Two electrons in a prolate quantum dot

Two electrons in a trap with frequencies 2, 2 and 1 have the relative Hamiltonian H = p² + ¼[4(x² + y²) + z²] + λ/r on ℝ³, in oscillator units, with λ = 9. E₁ ≤ E₂ ≤ … are its triplet levels that are even in z, with angular momentum 3 about that axis.

Bounds, including ρ, are rounded outwards (lower ones down, upper ones up). Gaps come from the printed numbers.

At λ = 0, the levels (i + ½) + 2(j + 1), with i even and j = 3, 5, …, begin with 8.5 at (0, 3), 10.5 at (2, 3), 12.5 at (0, 5), 12.5 at (4, 3), 14.5 at (2, 5), 14.5 at (6, 3) and 16.5 at (0, 7). The tangent 9/r ≥ 13.5/2.73 − 4.5r²/2.73³ takes 0.8847 off each squared trap frequency, leaving modes 0.3396 and 1.7650. So E₁ ≥ 12.174 from 4.9451 + 0.5 × 0.3396 + 4 × 1.7650 and E₂ ≥ 12.854 from 4.9451 + 2.5 × 0.3396 + 4 × 1.7650.

Trial functions are rᵏ Y(l, m = 3) exp(−0.35r²), with θ the angle from the z axis and |l| ≤ k ≤ D. H sends rᵏ to [l(l + 1) − k(k + 1)]rᵏ⁻² + λrᵏ⁻¹ + (1.4k + 2.1)rᵏ + (0.51 − 0.75 cos²θ)rᵏ⁺², and between l = 3, 5 and 7, cos²θ has diagonal 1/9, 41/117, 93/221 and couplings √(16/891) and √(72/1859).

Levels rise with λ, and if Eₙ₊₁ ≥ ρ, a state with mean η < ρ and variance σ² proves Eₙ ≥ η − σ²/(ρ − η). So start from E₇ ≥ 16.5, and raise λ while the Ritz value of E₆ (D = 28) stays under that.
λ | Ritz values just below η | η − σ²/(ρ − η) | from here on
5.75 | 12.57, 14.31, 15.01, 16.14 | 16.4626 − (8.9×10⁻⁸)/(16.5 − 16.4626) | E₆ ≥ 16.462
6.75 | 11.60, 12.92, 14.61, 15.43 | 16.4155 − (6.4×10⁻⁷)/(16.462 − 16.4155) | E₅ ≥ 16.415
9 | 12.54, 13.70, 15.30 | 16.3247 − (3.7×10⁻⁹)/(16.415 − 16.3247) | E₄ ≥ 16.324

At λ = 9, take ρ = 16.324. On the lowest three Ritz vectors, each negative eigenvalue μ of H − ρ against (H − ρ)² gives one of Lehmann's lower bounds ρ + 1/μ, from E₃ down. E₁'s gap is relative to its Coulomb shift 4.04.
D | functions | E₃ | E₂ | E₁ | σ² for E₁ | gap | time
6 | 6 | [13.57, 16.40] | [12.49, 14.53] | ≤ 12.628 | 0.25 | – | 8 ms
8 | 12 | [13.93, 16.11] | [12.56, 13.92] | [9.88, 12.56] | 0.084 | 66% | 10 ms
12 | 30 | [14.83, 15.38] | [13.671, 13.706] | [12.54054, 12.54147] | 0.0027 | 0.023% | 20 ms
16 | 56 | [15.272, 15.299] | [13.69803, 13.69850] | [12.5411911, 12.5411987] | 2.8×10⁻⁵ | 0.00019% | 30 ms
24 | 132 | [15.2965139, 15.2965177] | [13.698411159, 13.698411180] | [12.541196931, 12.541196932] | 6.7×10⁻¹⁰ | 2.5×10⁻⁸% | 90 ms
For E₁ alone, ρ = 12.854 would have served too. E₁'s trial state has weights 0.7706, 0.1941, 0.0314, 0.0036, 0.0003 in l = 3, 5, 7, 9, 11, and under 0.0001 in each other l.